Two-sided bounds on the π ionization energies of sorbic acid

Sorbic acid, C₆H₈O₂, has the SMILES C/C=C/C=C/C(=O)O, whose order numbers its heavy atoms. Its heavy atoms are held planar, with these (x, y, z) in Å and their images under x → −x: C1 (0, 0.01, 3.30), C2 (0, 0.51, 1.89), C3 (0, −0.27, 0.79), C4 (0, 0.26, −0.56), C5 (0, −0.50, −1.68), C6 (0, 0.13, −3.01), O7 (0, 1.32, −3.25), O8 (0, −0.80, −4.00), H on C1 (0, −1.09, 3.34), H on C1 (0.88, 0.37, 3.85), H on O8 (0, −0.30, −4.84). The other hydrogens lie on the outer bisectors, with C–H = 1.09 Å. π means odd in x. Ĥ is the Coulomb Hamiltonian of 8 of its 10 valence π electrons (52 electrons in all are frozen) in 8 orbitals: π₂² π₃² π₄² π₅² of Hartree–Fock (RHF) in 6-31G, and the 4 virtual π combinations closest to the STO-3G space. Its rounded integrals define a finite-basis problem, not the continuum one. Energies are in eV, with totals counted from E(RHF) = −381.416 Eh. The Fock levels are π₂ −15.87 (49% on C1), π₃ −13.13 (45% on O8), π₄ −12.13, π₅ −8.91 (32% on C5), π₆ 3.70 (27% on C4), π₇ 7.50 (31% on C6), π₈ 10.43 (29% on C4) and π₉ 17.94 (49% on H). Percentages are uncertified weights of orbitals on atoms (all H together) and, below, of vectors in excitations i → a of the RHF determinant (only the largest are listed).

ψ is the lowest of 1764 ¹A′ states (in Cs). Bound the vertical ionization energies I₁ ≤ I₂ ≤ …, counted within each symmetry, to ²A″ states of C₆H₈O₂⁺ in the same orbitals, with trial spaces of up to n + 1 holes and n particles (1h, 2h1p, …) and sharp floors under higher levels. Bounds are rounded outwards. Widths are taken from the printed bounds; other table entries, intermediate steps and diagnostics use unrounded values.

As exceptions, the intervals for I + ε and comparisons between bounds come from the printed numbers. In the tables, the Ritz value θ₁ is an upper bound, and so is rounded up.

A converged Temple bound fixes ψ's energy at −1.9901. Counted from there, Ritz values θ_j are upper bounds on I_j. Let W be the Gram matrix of their residuals, with W₁₁ = σ₁². Let β_m be level m + 1, rounded down after an untimed diagonalization and proved by a Cholesky factorization, so that I_(m+1) ≥ β_m. If θ_m < β_m, the eigenvalues of the m×m matrix θ_j δ_jk − W_jk/√((β_m − θ_j)(β_m − θ_k)) are lower bounds on I₁ to I_m (Lehmann; Temple for m = 1).

²A″ has 2352 states, beginning with 91% π₅ hole, 79% π₄ hole, 78% π₃ hole and 56% π₅² → π₆, and β₁ = 11.72, β₂ = 12.56 and β₃ = 14.64. The bare π₅ hole has θ = 8.910 + 1.990, and 20% of its variance is from 2h1p terms; its largest part is 20% π₂² π₅ → π₉². At 3h2p, θ₁ = 9.209, θ₂ = 11.868, W₁₁ = 3.267, W₂₂ = 5.607 and |W₁₂| = 0.1008. Temple gives I₁ ≥ 9.209 − 3.267/(11.72 − 9.209) ≈ 7.90. For m = 2 the diagonal is 9.209 − 3.267/3.351 = 8.23 and 11.868 − 5.607/0.692 = 3.77, and the coupling 0.1008/√(3.351×0.692) = 0.0662, so I₁ ≥ 3.75 and I₂ ≥ 8.23.
space | size | ms | θ₁ | σ₁ | I₁ ≥ (m = 1) | I₁ ≥ (m = 2) | I₁ ≥ (m = 3) | I₂ without β₁ | I₃ without β₂
1h | 4 | 12 | 10.91 | 6.34 | −38.19 | – | – | ≤ 14.13 | ≤ 15.12
2h1p | 68 | 11 | 10.28 | 5.59 | −11.39 | – | −33.80 | [−5.27, 12.95] | [3.12, 13.92]
3h2p | 412 | 18 | 9.21 | 1.81 | 7.90 | 3.75 | 8.60 | [9.38, 11.87] | [9.87, 12.74]
4h3p | 1176 | 150 | 9.17 | 1.24 | 8.56 | 8.70 | 8.88 | [11.15, 11.76] | [11.56, 12.61]
5h4p | 1940 | 640 | 9.1401 | 0.210 | 9.1229 | 9.1271 | 9.1320 | [11.694, 11.728] | [12.505, 12.568]
6h5p | 2284 | 1000 | 9.1397 | 0.116 | 9.1343 | 9.1356 | 9.1371 | [11.7206, 11.7264] | [12.554, 12.566]
At 3h2p, m = 3 is 2.1 times as tight as Temple. At 3h2p, m = 2 is 4.2 times looser than Temple.

The best bounds, including those from β, compare with Koopmans' theorem (ε is the Fock level, as rounded) as follows, for the distinct tabulated levels enclosed to within 2 eV:
state | largest part | I | width/I | Koopmans' −ε | I + ε
1 ²A″ | 91% π₅ hole | [9.1371, 9.1397] | 0.028% | 8.91 | [0.2271, 0.2297]
2 ²A″ | 79% π₄ hole | [11.7206, 11.7264] | 0.049% | 12.13 | [−0.4094, −0.4036]
3 ²A″ | 78% π₃ hole | [12.56, 12.566] | 0.048% | 13.13 | [−0.570, −0.564]